Replacing an exponential by a rational function for an exponential well in three dimensions

(a) A particle in three dimensions has H = −∇² + V with V = 2r − 20e^(−r) (ħ²/2m = 1). E₀ is its lowest energy. Enclose E₀ using only rational arithmetic for the lower bound.
(b) As in (a), with V = 2r − 80e^(−r).

Bounds are rounded outwards (lower ones down, upper ones up). Gaps and percentages come from the rounded numbers as printed.

(a) The ground state has no node, so work among radial states. Here ∇²ψ = ψ″ + 2ψ′/r, with weight r².

For real W(r), integrating ‖ψ′ + Wψ‖² by parts gives H = A†A + U, with A = d/dr + W and U = V + div W − W², where div W = W′ + 2W/r (it is enough to treat ψ that vanish near r = 0). As A†A ≥ 0, E₀ ≥ inf U, and a number lies under U if the difference can be written with no negative term. Cutting the series of e^r makes the well deeper, so V may be replaced by a rational function under it.

With V ≥ 2r − 20/(1 + r) and W = (11r + 1)/(3(r + 1)),
  div W − W² = −(121r³ − 44r² − 101r − 6)/(9r(r + 1)²)
  r(r + 1)²(U + 22/3) = 2r⁴ − 19r³/9 + 14r²/9 − 13r/9 + 2/3 = (r − 2/3)²(2r² + 5r/9 + 38/27) + 5r/27 + 10/243 ≥ 0
so E₀ ≥ −22/3 > −7.34.

With V ≥ 2r − 20/(1 + r + r²/2) and W = (88r + 3)/(20(r + 1)),
  div W − W² = −(7744r³ − 2992r² − 5331r − 120)/(400r(r + 1)²)
  r(r + 1)²(r² + 2r + 2)(U + 45/8) = 2r⁶ − 1147r⁵/200 + 263r⁴/50 + 377r³/400 − 67r²/200 − 299r/200 + 3/5 = (r − 1/2)²[(r − 3/2)²(2r² + 453r/200 + 77/75) + 172r²/75 + 177r/200] + 287r/3200 + 9/400 ≥ 0
so E₀ ≥ −45/8 > −5.63.

Upper bound. With the true V, ψ = e^(−ar) has ⟨H⟩ = a² + 3/a − 20(2a/(2a + 1))³, least near a = 1.96. For a = 2, E₀ ≤ 4 + 3/2 − 20(4/5)³ = −237/50 = −4.74.

So −5.63 ≤ E₀ ≤ −4.74, a gap of 23% of the kinetic energy (3.86). Numerically (uncertified) E₀ ≈ −5.154. On the same scale the lower bounds −7.34 and −5.63 miss it by 57% and 12%, and the upper by 11%.

(b) With V ≥ 2r − 80/(1 + r) and W = (15r + 2)/(2(r + 1)),
  div W − W² = −(225r³ − 90r − 8)/(4r(r + 1)²)
  r(r + 1)²(U + 47) = 2r⁴ − 21r³/4 + 16r² − 21r/2 + 2 = (r − 2/5)²[2(r − 2)² + 87r/20 + 9/2] + 13r²/50 + 21r/250 ≥ 0
so E₀ ≥ −47.

With V ≥ 2r − 80/(1 + r + r²/2) and W = (88r + 1)/(4(r² + 2r + 2)),
  div W − W² = −(7392r³ − 1232r² − 2119r − 16)/(16r(r² + 2r + 2)²)
  r(r² + 2r + 2)²(U + 429/10) = 2r⁶ + 509r⁵/10 + 938r⁴/5 − 1314r³/5 + 541r²/5 − 1277r/80 + 1 = (r − 1/2)²[(r − 1/6)²(2r² + 27r/5 + 144) + 556r³/15 + 7483r²/90] + 111r⁵/10 + 7r⁴/2 ≥ 0
so E₀ ≥ −429/10 = −42.9.

Upper bound. With the true V, ψ = e^(−ar) has ⟨H⟩ = a² + 3/a − 80(2a/(2a + 1))³, least near a = 3.29. For a = 3, E₀ ≤ 9 + 1 − 80(6/7)³ = −13850/343 < −40.37.

So −42.90 ≤ E₀ ≤ −40.37, a gap of 24% of the kinetic energy (10.7). Numerically (uncertified) E₀ ≈ −41.918. On the same scale the lower bounds −47.00 and −42.90 miss it by 47% and 9.2%, and the upper by 14%.